Bounds on ground-state correlations in the attractive Hubbard model on the sodalite net at n = 3/4

Spin-½ electrons move on an infinite three-dimensional lattice with sites A, B, C, D, E and F in each cell. Each cell's bonds, with the far end's cell offset in brackets, are A–B, A–C, B–D, C–E, D–F, E–F, A–E(1,0,0), B–F(1,0,0), C–B(0,1,0), E–D(0,1,0), D–A(0,0,1), F–C(0,0,1). Each site has four bonds.

  H = −Σ_bonds t T_ij + Σ_sites U d_i,

with T_ij = Σ_σ (c†_iσ c_jσ + h.c.), n_i = n_i↑ + n_i↓ and d_i = n_i↑ n_i↓. Here t = 1 and U = −6. There are n = 3/4 electrons per site, or 9/2 per cell, and e is the ground-state energy per site. What can be proved about ⟨d(A000)⟩ and ⟨S(A000)·S(B000)⟩, with S_i the spin at i, and about other local means, in any ground state averaged over the translations and point symmetries of H? Sites are named by position, so B100 is site B of cell (1,0,0).

Bounds and proved ranges are rounded outwards (lower ends down, upper ends up), and a tiny safety margin can shift even round values. Percentages and ratios come from the printed numbers.

Averaging also over spin rotations changes none of the means bounded here. The state's expectation values (moments) have the given density, and obey four more kinds of constraint. Minimizing and maximizing a mean over all symmetric moments that do so is a semidefinite program, whose dual certifies the range.

Positivity: ⟨O†O⟩ ≥ 0 for every O on one bond, and for all linear combinations of the following. Operators are taken from windows: those of radius 0 to 2, counted in bonds, around the sites A000 B000 E100 F100 hold 4, 12 and 32 sites. The largest supplies c_i; b_i. That of radius 1 supplies S_i; {n_i, n_i²}; c_i c_i; c†_i c_j; c_i c_j; ñ_i c_j; S_i c_j; c†_i c_j c_j; S_i S_j. Here a pair i, j is a bond; ñ_i = n_i − 1; b_iσ = (2n_i,−σ − 1)c_iσ. Adjoints and all spin components are included. Positivity is also imposed for all O on the sites A000 B000 E100 F100. These involve 704 moments and give e ≥ −3.006.

Energy: a ground state lies below every trial state. Uncorrelated sites, filled at random so as to minimize just the on-site terms, have energy −2.25. A BCS state (on-site pair amplitudes up to 0.39) gives e ≤ −2.816. Separate rods holding 3/4 of the bonds, in matrix-product states of bond dimension 50, give e ≤ −2.697. So the moments' energy is held below −2.816.

Stationarity: ⟨[H, O]⟩ = 0 for every number-conserving O. A search among O of low degree gave twelve independent equations with no new moments, raising the bound to −3.001. An example follows. We write P_ij = c†_i↑ c†_i↓ c_j↓ c_j↑ + h.c., X_ij = Σ_σ (c†_iσ c_jσ + h.c.) n_i,−σ, Y_ij = Σ_σ (c†_iσ c_jσ + h.c.)(n_i,−σ − n_j,−σ)², S_ij = ½ c†_i σ c_j + h.c. (σ being the Pauli matrices) and R_kij = c†_k↑ c†_k↓ (c_i↓ c_j↑ + c_j↓ c_i↑) + h.c.
O = Σ_σ n_i,−σ c†_iσ c_jσ − h.c., with i = B000, j = A000, gives after merging equivalent terms
  4⟨d(A000)⟩ − ⟨n(A000) n(B000)⟩ + 4⟨S(A000)·S(B000)⟩ + 2⟨P(A000,B000)⟩ − 3⟨Y(A000,B000)⟩ + 2⟨X(A000,D000)⟩ + ⟨X(A000,F100)⟩ − ⟨n(B000) T(A000,D000)⟩ + 4⟨S(B000)·S(A000,D000)⟩ + 2⟨R(B000,A000,D000)⟩ − 0.5⟨n(B000) T(A000,F100)⟩ + 2⟨S(B000)·S(A000,F100)⟩ + ⟨R(B000,A000,F100)⟩ = 0.
Without stationarity, the moments found at the lowest and highest ⟨d(A000)⟩ make it −1.04 and 1.32.

Stability: the state is a ground state of H − μN for some chemical potential μ, so ⟨O†[H − μN, O]⟩ ≥ 0. This is imposed for linear combinations of one-site operators from the window of radius 1. Since μ is unknown, they have to conserve N. For Hermitian O it is the sum rule ⟨[O, [H, O]]⟩ ≥ 0:
  O = d(A000) gives 4⟨X(A000,B000)⟩ ≥ 0;
  O = n(A000) gives 4⟨T(A000,B000)⟩ ≥ 0.

The table has the proved ranges as constraints are added, and then as some are weakened again.
constraints | ⟨d(A000)⟩ | ⟨S(A000)·S(B000)⟩ | seconds
single bonds and energy | 0.045 to 0.372 | −0.453 to 0.012 | <0.1
positivity and energy | 0.194 to 0.350 | −0.075 to 0.000 | 13
+ stationarity | 0.208 to 0.323 | −0.064 to −0.004 | 12
+ stability | 0.208 to 0.323 | −0.064 to −0.004 | 12
no energy ceiling | 0.000 to 0.376 | −0.252 to 0.188 | 9
no energy ceiling and no stability | 0.000 to 0.376 | −0.260 to 0.188 | 9
For ⟨d(A000)⟩, stationarity narrows the range by 26%. With no ceiling it is 3.3 times as wide. For ⟨S(A000)·S(B000)⟩, stationarity narrows the range by 20%. With no ceiling it is 7.3 times as wide.

With all constraints, the proved ranges are these, beside uncertified values.
mean | bonds apart | proved range | best trial state
⟨d(A000)⟩ | 0 | 0.208 to 0.323 | 0.296
⟨T(A000,B000)⟩ | 1 | 0.439 to 0.782 | 0.521
⟨T(A000,D000)⟩ | 2 | −0.156 to 0.262 | 0.045
⟨T(A000,F100)⟩ | 2 | −0.188 to 0.567 | 0.122
⟨S(A000)·S(B000)⟩ | 1 | −0.064 to −0.004 | −0.027
⟨S(A000)·S(F100)⟩ | 2 | −0.104 to 0.035 | −0.003
⟨S(A000)·S(D000)⟩ | 2 | −0.074 to 0.070 | −0.0005
⟨n(A000) n(B000)⟩ | 1 | 0.071 to 0.870 | 0.530
⟨n(A000) n(D000)⟩ | 2 | 0.000 to 1.262 | 0.563
⟨n(A000) n(F100)⟩ | 2 | 0.034 to 1.286 | 0.562
⟨P(A000,B000)⟩ | 1 | −0.158 to 0.486 | 0.345

The sign of the spin correlation is antiferromagnetic for ⟨S(A000)·S(B000)⟩, and left open for ⟨S(A000)·S(F100)⟩ and ⟨S(A000)·S(D000)⟩. The energy itself is known to 33% of the 0.566 gained over the uncorrelated sites: −3.001 ≤ e ≤ −2.816.